Sturmian bounds for He₂H₃⁶⁺ as a piece of the square lattice

Nuclei 1–5, of charges 1, 2, 1, 2, 1, are fixed in the xy plane at (0,0), (0,1), (0,2), (1,1) and (2,1). An electron in ℝ³, at distances r₁, …, r₅ from them, has H = −½Δ − 1/r₁ − 2/r₂ − 1/r₃ − 2/r₄ − 1/r₅ in atomic units. We enclose its ground energy E.

Bounds are rounded outwards (lower ones down, upper ones up), and the ratios Mv/v up for E's lower bound and down for its upper one. Gaps and percentages of −E come from the printed bounds.

The point group C₂v makes the sites within {1,3} equivalent. The table gives the distances Rᵢⱼ, the potential of the other charges Zⱼ, and ⟨H⟩ (rounded up) in each nucleus's own 1s orbital. Distances, overlaps and matrices are shown rounded, but used unrounded.
site | to 1 | to 2 | to 3 | to 4 | to 5 | Σ Zⱼ/Rᵢⱼ | 1s energy
1 | 0 | 1 | 2 | 1.41 | 2.24 | 4.36 | −4.07
2 | 1 | 0 | 1 | 1 | 2 | 4.50 | −6.27
4 | 1.41 | 1 | 1.41 | 0 | 1 | 4.41 | −6.23
5 | 2.24 | 2 | 2.24 | 1 | 0 | 3.89 | −3.76
Site 2 gives E ≤ −6.27, and merging all 7 units of charge gives E ≥ −24.5.

In the inner product of −½Δ + k²/2, k/rᵢ = Σₙ Pᵢₙ/n, where Pᵢₙ projects on the n² Sturmians of shell n about site i (hydrogen orbitals, all with exponent k). So H ≥ −k²/2 exactly when K = Σ ZᵢPᵢₙ/n is at most k (Birman–Schwinger). Past shell N, replacing 1/n by 1/(N+1) raises K and gives a lower bound on E, while replacing it by 0 gives an upper bound. As Σₙ Pᵢₙ = 1, either leaves a finite matrix.

For N = 1, K ≤ 3.5 + ½Σ ZᵢPᵢ₁, and that sum's nonzero eigenvalues are those of Mᵢⱼ = S(Rᵢⱼ)Zⱼ, with the overlap S(R) = (1+kR)e^(−kR). For a positive v, the top one lies between the least and greatest (Mv)ᵢ/vᵢ (Collatz–Wielandt). At k = 4.6, S(1) = 0.056, S(1.41) = 0.011, S(2) = 0.0010 and the rest are under 0.0005. Here are M, with its columns summed over equivalent sites, and a v:
M | 1,3 | 2 | 4 | 5 | v | Mv/v
1 | 1.001 | 0.113 | 0.022 | <0.001 | 1 | 1.272
2 | 0.113 | 2 | 0.113 | 0.001 | 2 | 2.170
4 | 0.022 | 0.113 | 2 | 0.056 | 2 | 2.152
5 | 0.001 | 0.002 | 0.113 | 1 | 1 | 1.231
So K ≤ 3.5 + 2.170/2 ≤ 4.6, and E ≥ −10.58.
For the upper bound, K ≥ Σ ZᵢPᵢ₁. At k = 2.65, S(1) = 0.258, S(1.41) = 0.112, S(2) = 0.031 and S(2.24) = 0.018. Here are M, with its columns summed over equivalent sites, and a v:
M | 1,3 | 2 | 4 | 5 | v | Mv/v
1 | 1.031 | 0.516 | 0.224 | 0.018 | 1 | 3.268
2 | 0.516 | 2 | 0.516 | 0.031 | 3 | 2.698
4 | 0.224 | 0.516 | 2 | 0.258 | 3 | 2.676
5 | 0.037 | 0.063 | 0.516 | 1 | 1 | 2.772
So K reaches 2.676 ≥ 2.65, and E ≤ −3.51125.

More shells, with k tuned, give these bounds in interval arithmetic. Only functions invariant under C₂v are needed, as the ground state is positive.
N | functions | tail 7/(N+1) | lower | upper | gap/(−E) | time
1 | 4 | 7/2 | −10.5 | −3.6 | 101% | 20 ms
2 | 13 | 7/3 | −7.69 | −5.10 | 38% | 10 ms
3 | 31 | 7/4 | −7.12 | −6.15 | 14% | 20 ms
4 | 59 | 7/5 | −6.98 | −6.61 | 5.4% | 30 ms
6 | 158 | 1 | −6.901 | −6.804 | 1.4% | 40 ms
8 | 330 | 7/9 | −6.882 | −6.837 | 0.66% | 0.1 s
12 | 973 | 7/13 | −6.872 | −6.856 | 0.23% | 1.2 s
15 | 1796 | 7/16 | −6.8688 | −6.8604 | 0.12% | 5.1 s
From N = 8 to 15 the gap falls like N^−2.7. The upper bound passes site 2's −6.27 by N = 4. An uncertified Ritz calculation in 269 Gaussians gives −6.8656.

A cut only misprices the weight beyond it. Here, uncertified, are the N = 15 trial state's weights ⟨Pᵢₙ⟩ in percent, the Gaussians' ⟨1/rᵢ⟩ = −∂E/∂Zᵢ, and the same derivative of the N = 2 lower bound.
site | n=1 | 2 | 3 | 4 | 5 | 6 | n>6 | ⟨1/rᵢ⟩ | at N=2
1 | 4.5 | 20.8 | 38.6 | 23.6 | 5.3 | 2.2 | 5.0 | 0.895 | 1.18
2 | 48.8 | 29.7 | 13.8 | 3.8 | 1.6 | 0.7 | 1.6 | 1.76 | 2.32
4 | 43.5 | 29.4 | 18.6 | 4.4 | 1.6 | 0.7 | 1.8 | 1.67 | 2.14
5 | 1.5 | 9.2 | 24.9 | 29.5 | 17.7 | 7.1 | 10.1 | 0.694 | 1.11
So ⟨−½Δ⟩ ≈ −6.866 + 2×0.895 + 2×1.76 + 2×1.67 + 0.694 ≈ 2.5. Cutting only some sites from 8 shells to 2 drops the lower bound from −6.882 to −7.142 for {1,3} (3.8% of −E), −7.118 for {5} (3.4%), −6.960 for {4} (1.1%) and −6.952 for {2} (1.0%).

Taking one nucleus away, with the others fixed, releases its repulsion less the rise in E:
removed | N | new E | repulsion lost | net energy released
1 | 10 | [−6.025, −6.003] | [4.3614, 4.3615] | [3.495, 3.527]
2 | 13 | [−4.393, −4.382] | 9 | [6.513, 6.533]
4 | 13 | [−4.465, −4.452] | [8.8284, 8.8285] | [6.411, 6.434]
5 | 13 | [−6.2116, −6.2031] | [3.8944, 3.8945] | [3.228, 3.246]
Losing nucleus 2 provably releases most among these.